Weighted clusters for the spin-1/2 XXZ model on the hyperkagome lattice, Δ = 3

Spins 1/2 sit on the infinite hyperkagome lattice (corner-sharing triangles in three dimensions). Its 3D cell has six sites (A1 to A6), and A4(0,1,0) is A4 shifted by (0,1,0) cells. Each cell's twelve bonds are equivalent, with J = 1: A1–A2, A1–A3, A1–A4, A1–A5, A2–A4(0,1,0), A2–A5, A2–A6(1,1,0), A3–A4, A3–A5(0,0,1), A3–A6, A4–A6(1,0,0), A5–A6(0,0,−1).
H = Σ J (SˣᵢSˣⱼ + SʸᵢSʸⱼ + Δ SᶻᵢSᶻⱼ) counts each bond once, with Δ = 3 and ħ = 1. Bound the ground-state energy per site, e.

Bounds are rounded outwards (lower ones down, upper ones up), and a tiny safety margin can shift even round values. Gaps and percentages come from the printed numbers.

Let t be the mean of ⟨SˣSˣ + SʸSʸ⟩ over the bonds and z that of ⟨SᶻSᶻ⟩ over the bonds. Then e = 2t + 6z. One bond splits by its total Sᶻ, with levels −1.25, −0.25, 0.75. Term by term, e ≥ −2 × 1.25 = −2.5000.

Any state bounds e from above. These repeat a unit along the given cell vectors, perhaps with commuting or disjoint gates on top, so that interval arithmetic can evaluate them on the infinite lattice.
optimized unit | repeated by | e ≤
six unentangled spins | (1,0,0) (0,1,0) (0,0,1) | −0.5416
six spins with 12 commuting gates exp(−iθSᶻSᶻ), one a bond, in local axes | (1,0,0) (0,1,0) (0,0,1) | −0.6629
one 12-site cluster | (1,1,0) (1,0,1) (0,1,1) | −0.6895
one 13-site and one 11-site cluster joined by three 4-site and two 3-site gates | (1,2,0) (1,1,2) (1,0,0) | −0.7117

For Anderson's cluster bound, spread one cell's total couplings, 12 for t and 36 for z, over the matching terms in a cluster, to make an operator W. Averaged over its symmetry copies, ⟨W⟩ = 6e in the ground state, so e ≥ λ/6 for its lowest eigenvalue λ. The weights can be tuned, and other terms added with weights that cancel over equivalent places, since neither changes that average. These are six of 46 clusters tried with tuned weights, each the best trade-off of bound and simplicity in its size range, except V, picked as a weaker contrast:
I, a triangle: A1, A2, A5
II, a triangle with four of its six neighbours: A1, A2, A5, A3, A3(0,0,−1), A4, A6(0,0,−1)
III, a triangle with its six neighbours: A1, A2, A5, A3, A4, A3(0,0,−1), A4(0,1,0), A6(0,0,−1), A6(1,1,0)
IV, A1 with its four neighbours and seven further sites: A1, A2, A5, A3, A4, A6(0,0,−1), A3(0,0,−1), A6, A5(0,0,1), A6(1,0,0), A2(0,−1,0), A6(1,1,0)
V, a decagon with two of its ten neighbours: A1, A2, A4(0,1,0), A3(0,1,0), A6(0,1,0), A2(−1,0,0), A1(−1,0,0), A4(−1,0,0), A6, A3, A4, A4(−1,1,0)
VI, A1 with its four neighbours and eight further sites: A1, A2, A3, A4, A5, A6, A6(1,0,0), A6(0,0,−1), A6(1,1,0), A2(0,−1,0), A3(0,0,−1), A4(0,1,0), A5(0,0,1)

The table has certified lower bounds on e, with the number of free weights in brackets. The gap is from a row's best bound to the best trial state's energy, relative to that energy's magnitude, 0.7117.
cluster | sites | bonds | equal weights | tuned weights | added pair terms | added four-site terms | gap | seconds
I | 3 | 3 | −0.8334 | none free | none free | not run | 17% | <0.1
II | 7 | 9 | −0.8334 | −0.8070 (8) | −0.8025 (12) | −0.7995 (45) | 12% | 0.3
III | 9 | 12 | −0.8334 | −0.7955 (4) | none free | −0.7927 (15) | 11% | 0.6
IV | 12 | 16 | −0.9376 | −0.7890 (30) | −0.7859 (108) | not run | 10% | 18
V | 12 | 14 | −1.2837 | −0.8334 (6) | −0.8334 (12) | not run | 17% | 2
VI | 13 | 18 | −0.8334 | −0.7832 (8) | −0.7798 (24) | not run | 9.6% | 4
On VI, tuned weights close 41% of the gap from −0.8334 and added pair terms 2.8%. The 9 sites of III beat the 12 of V by 0.0407.

Number the sites of VI from 1 to 13. Each row's terms share its weight evenly.
for | terms | equal weight | mean in a ground state of that W | tuned weight
t | 1–2, 1–3, 1–4, 1–5 | 8/3 | −0.119 | 5.71
t | 2–5, 3–4 | 4/3 | −0.262 | 2.3
t | 2–9, 3–6, 4–7, 5–8 | 8/3 | −0.048 | 1.63
t | 2–12, 3–13, 4–10, 5–11 | 8/3 | −0.048 | 1.63
t | 6–13, 7–10, 8–11, 9–12 | 8/3 | −0.405 | 0.73
z | 1–2, 1–3, 1–4, 1–5 | 8 | −0.059 | 14.08
z | 2–5, 3–4 | 4 | −0.131 | 6.48
z | 2–9, 3–6, 4–7, 5–8 | 8 | −0.024 | 5.53
z | 2–12, 3–13, 4–10, 5–11 | 8 | −0.024 | 5.53
z | 6–13, 7–10, 8–11, 9–12 | 8 | −0.202 | 4.38
Equal weights let z be −0.202 on 6–13 but −0.024 on the equivalent 2–9. Tuning gives these two terms the weights 1.1 and 1.4, and both means become −0.081 in a mixture of the tuned W's lowest states. For total Sᶻ = 1/2, 3/2, 5/2, 7/2, 9/2, W's lowest levels are −4.6997, −4.6702, −4.6077, −3.2951, −1.7144, and no other sector goes below the least of them. With these rounded weights, interval Cholesky factorization proves W ≥ −4.6997, so e ≥ −0.7833. The table's −0.7832 comes from a separate certificate, with the weights tuned to seven decimals.

The best lower bound is the table's entry for VI with added pair terms, whose certificate isn't printed. So −0.7798 ≤ e ≤ −0.7117, which is 0.1701 to 0.2382 below the unentangled state's −0.5416. Diagonalizing 12 sites with periods (1,1,0) (1,0,1) (0,1,1) gives an uncertified −0.7680.
uncertified mean | optimum of cluster VI | best trial state | difference × coefficient in e
t | −0.1467 | −0.1209 | 0.0516
z | −0.0811 | −0.0783 | 0.0168
The last column adds up to 0.0684, which differs from cluster VI's gap of 0.0681 owing to rounding.

Retuning cluster IV, without added terms, at other values of Δ gives these bounds, beside its uncertified means:
Δ | e ≥ | t | z
0 | −0.3173 | −0.16 | −0.07
1 | −0.4683 | −0.16 | −0.08
2 | −0.6271 | −0.15 | −0.08
4 | −0.9526 | −0.15 | −0.08
5 | −1.1170 | −0.15 | −0.08
7 | −1.4473 | −0.14 | −0.08
Used as a trial state at another Δ, the original ground state has energy e + (2z)(Δ − 3), which can't be below that row's bound. Since e ≤ −0.7117, Δ = 7 gives z ≥ (−1.4473 + 0.7117)/8 ≥ −0.092 and Δ = 0 gives z ≤ (−0.3173 + 0.7117)/(−6) ≤ −0.065.